Pairing of 7 active neutrons in the orbits above ¹⁰⁰Sn: quasi-spin bounds

Above a frozen core, the model keeps four levels (d5/2, g7/2, s1/2, d3/2) at ε = 0, 0.2, 2.4, 2.6 MeV, with room for 3, 4, 1, 2 time-reversed pairs. Of the 7 neutrons, one in g7/2 stays unpaired (seniority 1), and its fixed energy 0.2 is left out. With p_j pairs in level j, and S₊ = Σ S_j₊ creating a pair in any state,
H = 0.4 p₂ + 4.8 p₃ + 5.2 p₄ − G S₊S₋, G = 1.5 MeV.
Bound the lowest energy E in this sector.

Bounds are rounded outwards (lower ones down, upper ones up), and the terms that go into them to the safe side. Gaps come from the printed numbers, unless stated otherwise.

Blocking leaves Ω = 3, 3, 1, 2 places for 3 pairs. The levels are quasi-spins 3/2, 3/2, 1/2, 1, with S_j₊S_j₋ = p_j(Ω_j − p_j + 1). The Fermi sea p = (3, 0, 0, 0) gives E ≤ 0 − 1.5·(3·1) = −4.5. The total quasi-spin is ≤ 9/2, so its Casimir gives S₊S₋ ≤ 3·7 = 21 and E ≥ 0 − 1.5·21 = −31.5. The state φ that attains 21 fills each level to 1/3, and has energy (1/3)·16.4 − 31.5 ≤ −26.03.

Pair vibrations (RPA). Close the lowest level, with three pairs and energy 0. Let b = S_j₋/√Ω_j above and S_j₊/√Ω_j below. Then b†b is at most the number of excitations and [b, b†] ≤ 1, so Bogoliubov's sum of squares for true bosons, if stable, still bounds H from below. Give the bosons the coupling 0.032, and bound the other 1.468 of G by the Casimir. The modes solve
3/z + 3/(0.4 − z) + 1/(4.8 − z) + 2/(5.2 − z) = 1/0.032.
At z = 0.172 the left side is at most 17.45 + 13.16 + 0.22 + 0.40 < 1/0.032, so this chemical potential is stable, and the root below that is ≤ 0.172. Its shift from the closed level gives the zero-point energy, so E ≥ 0 − (0.172 − 0) − 1.468·21 ≥ −31.00.

Schur complement. The state φ draws 3 of 9 places without replacement, so its energy variance is (3·6/8)·[77.6/9 − (16.4/9)²] ≤ 11.929. Orthogonal to φ the quasi-spin is ≤ 7/2, so S₊S₋ ≤ 2·6 and H ≥ 0 − 1.5·12 = −18. With φ's energy rounded down, the lower root of (−26.034 − E)(−18 − E) = 11.929 gives E ≥ −27.315.

Barta. No off-diagonal element of H is positive, so E is at least the least local energy Hψ/ψ of any ψ > 0. With the amplitude Π x_j^p_j on each placement of the 3 pairs, Hψ/ψ = Σ 2ε_j p_j − G[3 + (Σ p_j/x_j)(Σ (Ω_j − p_j) x_j)]. For x = 1, 0.9678, 0.7035, 0.7035, the five lowest of the 15 fillings p and the highest are
(3, 0, 0, 0): 0 − 1.5·(3 + 3·5.0139) ≥ −27.063
(0, 3, 0, 0): 1.2 − 1.5·(3 + 3.09982·5.1105) ≥ −27.063
(0, 0, 1, 2): 15.2 − 1.5·(3 + 4.2644·5.9034) ≥ −27.062
(2, 1, 0, 0): 0.4 − 1.5·(3 + 3.0333·5.0461) ≥ −27.060
(1, 2, 0, 0): 0.8 − 1.5·(3 + 3.0666·5.0783) ≥ −27.060
(1, 0, 0, 2): 10.4 − 1.5·(3 + 3.843·5.6069) ≥ −26.421
So E ≥ −27.063.

Two-level pieces. Write H as a sum of three pieces, each with one step of the spectrum and a share of G, so that E is at least the sum of their minima. With q pairs above level k, a piece is tridiagonal in q, for two quasi-spins that Perron–Frobenius makes maximal.
k | piece | quasi-spins | q | lowest ≥
1 | 0.4 q − 0.135 S₊S₋ | 3/2, 3 | 0 to 3 | −2.1037
2 | 4.4 q − 1.275 S₊S₋ | 3, 3/2 | 0 to 3 | −23.1656
3 | 0.4 q − 0.09 S₊S₋ | 7/2, 1 | 0 to 2 | −1.6902
Piece 1 has diagonal (−0.405, −0.95, −0.955, −0.42) and off-diagonal −0.135·(√18, √40, 6). Shifted by 2.1037, its pivots are 1.70, 0.961, 0.390, 0.00046 > 0.
Piece 2 has diagonal (−15.3, −12.175, −3.95, 9.375) and off-diagonal −1.275·(6, √40, √18). Shifted by 23.1656, its pivots are 7.87, 3.55, 0.900, 0.035 > 0.
Piece 3 has diagonal (−1.35, −0.86, −0.01) and off-diagonal −0.09·(√30, √24). Shifted by 1.6902, its pivots are 0.340, 0.116, 0.0031 > 0.
Summing all three, E ≥ −26.960.

The projected BCS state (S₁₊ + 0.97 S₂₊ + 0.71 S₃₊ + 0.69 S₄₊)³|blocked⟩/3! has a squared norm of about 43.1, the t³ coefficient of (1 + t)³ (1 + 0.9409 t)³ (1 + 0.5041 t) (1 + 0.4761 t)². It has ⟨p⟩ ≈ 1.19, 1.14, 0.233, 0.444 and, from unrounded values, Σ 2ε_j⟨p_j⟩ ≤ 3.88023 and ⟨S₊S₋⟩ ≥ 20.496846, so E ≤ 3.88023 − 1.5·20.496846 ≤ −26.8650. Barta's least and greatest local energies Hψ/ψ for a converged ψ > 0 (15 components, 10 ms) give −26.8655 ≤ E ≤ −26.8654, with ⟨p⟩ ≈ 1.19, 1.14, 0.231, 0.442. That upper bound is a gain of 22.3654 MeV on the sea, of which this projected state misses 0.0018%.

The column G = 1.5 gives the gap from each lower bound above to −26.8654, as a share of that gain. The other two use their own gains, and retuned, unrounded bounds.
method | G = 0.375 | G = 1.5 | G = 6 | time
Casimir | 77% | 21% | 5.1% | <1 ms
bosons | 64% | 18% | 4.6% | 60 ms
Schur | 56% | 2.0% | 0.026% | <1 ms
Barta | 5.1% | 0.88% | 0.065% | 20 ms
two-level pieces | 6.3% | 0.42% | 0.024% | 40 ms